Bose–Hubbard model on the chain at filling 2

Each site of the infinite chain holds any number of bosons, n = b†b. A site has 2 neighbours.
H = −Σ_⟨ij⟩ K_ij + Σ u_i, with K_ij = b_i†b_j + h.c. and u = 15n(n − 1).
Bound e, the lowest energy per site at mean density ⟨n⟩ = 2.

Bounds and percentage ranges are rounded outwards (lower ends down, upper ends up). Gaps and other percentages come from the printed numbers.

Anderson's bound writes H as a sum of overlapping cluster Hamiltonians h, each at least its lowest level. A chemical potential handles the density: replacing u by v = u − 33n shifts e by −66. Each h conserves N = Σ n, so small N can be diagonalized (levels at or near the minimum are rounded down, to certified floors). For the tail of large N, h is bounded by a sum of one-site floors, since ±K_ij ≤ n_i + n_j.
A bond has h = −K₁₂ + ½(v₁ + v₂). On |2, 2⟩, |3, 1⟩, |4, 0⟩ (symmetrized) it is [−36, −2√3, 0; −2√3, −21, −2; 0, −2, 24]. For N = 0…4 the lowest levels are 0, −17.5, −33.2621, −36.5935, −36.76441. For whole n the floor is 7.5n² − 25n ≥ 10n − 40 on each end, so h ≥ 10N − 80, which is at least −30 from N = 5 on. So e ≥ 66 − 36.76441 ≥ 29.2355.

For the star of bonds around a site, let h be 0.85u − 38.9n at the centre, plus the mean of 0.15u − 8.1n − K over its 2 neighbours. For N = 0…9 the lowest levels are 0, −38.9143, −52.406, −56.6299, −60.6739, −62.7282, −64.46014, −64.3532, −63.7925, −61.5428. For whole n the floor is 12.75n² − 52.65n ≥ 3n − 60.3 on the centre and 1.125n² − 5.675n ≥ 3n − 16.7 on each of 2 tips, so h ≥ 3N − 93.7, which is at least −63.7 from N = 10 on. The stars add up to H with u replaced by u − 47n, so e ≥ 94 − 64.46014 ≥ 29.5398.

Trial states bound e from above. The best Gutzwiller product of one-site states that was found has n = 2. On-site energy 30 and hopping 0 give e ≤ 30.0000. Products of clusters of 2 sites, holding 1/2 of the bonds, give 29.8024. A pair gas starts from n = 2 everywhere, with energy 30. Exciting a bond to (|3, 1⟩ + |1, 3⟩)/√2 costs Δ = 30, with matrix element τ = 2√3. Let ψ be the square root of a distribution that excites disjoint bonds with weight y² each, y = 0.11. As ψ ≥ 0 and no off-diagonal element of H is positive, other hops can be dropped, and a bond that is excited with probability w adds at most w(Δ − 2τ/y). The monomer–dimer recursion gives w ≥ 0.011677. With 1 bond per site that adds at most −0.3851, so e ≤ 29.6149. Matrix-product states of bond dimension 2, 4, 8 and 12 give 29.7960, 29.6015, 29.6016 and 29.6015.

In the table, a cluster's bonds first have equal weights within a class, each with its share of its ends. Then each u, n and bond gets its own weight. The chemical potential is optimized for every entry. Sectors up to the listed N are certified one by one, on symmetric states, which hold the lowest level by Perron–Frobenius. An asterisk means that the tail's floor is reached, so a higher N could do better. Gaps from the reweighted bounds to 29.6015 are relative to T = 0.794, the size of the hopping energy in the matrix-product state.
clusters | sites | N ≤ | states in the largest sector | e ≥ (equal) | e ≥ (reweighted) | gap | seconds
bonds | 2 | 24 | 13 | 29.2355 | 29.2355 | 46% | 0.1
stars | 3 | 9 | 30 | 29.4686 | 29.5400 | 7.7% | 0.2
4 consecutive sites | 4 | 14 | 344 | 29.5146 | 29.5884 | 1.6% | 0.9
5 consecutive sites | 5 | 22 | 7514 | 29.5364 | 29.5977* | 0.48% | 7
6 consecutive sites | 6 | 26 | 85008 | 29.5493 | 29.5994* | 0.26% | 130

For the 6 consecutive sites, leaving the weights of n, of u or of the bonds unoptimized gives 29.5631, 29.5571 or 29.5809. With all weights free, also making equivalent sites agree on every P(n) up to n = 5 gives 29.6000. Thus 29.6000 ≤ e ≤ 29.6015, and the Gutzwiller bound is too high by 50% to 51% of T.

With the hopping scaled by s, using reweighted 4 consecutive sites:
s | e ≥ | Gutzwiller e ≤ | its largest |⟨b⟩|
1/4 | 29.9749 | 30.0000 | 0
1/2 | 29.8991 (limited by the tail) | 30.0000 | 0
3/4 | 29.7711 | 30.0000 | 0
5/4 | 29.3488 | 30.0000 | 0
3/2 | 29.0504 | 30.0000 | 0
2 | 28.2781 | 29.6637 | 0.78
As e is concave in s, the true hopping energy at s = 1 is at least (29.3488 − 29.6015)/0.25 = −1.0108 and at most (29.6015 − 29.7711)/0.25 = −0.6784.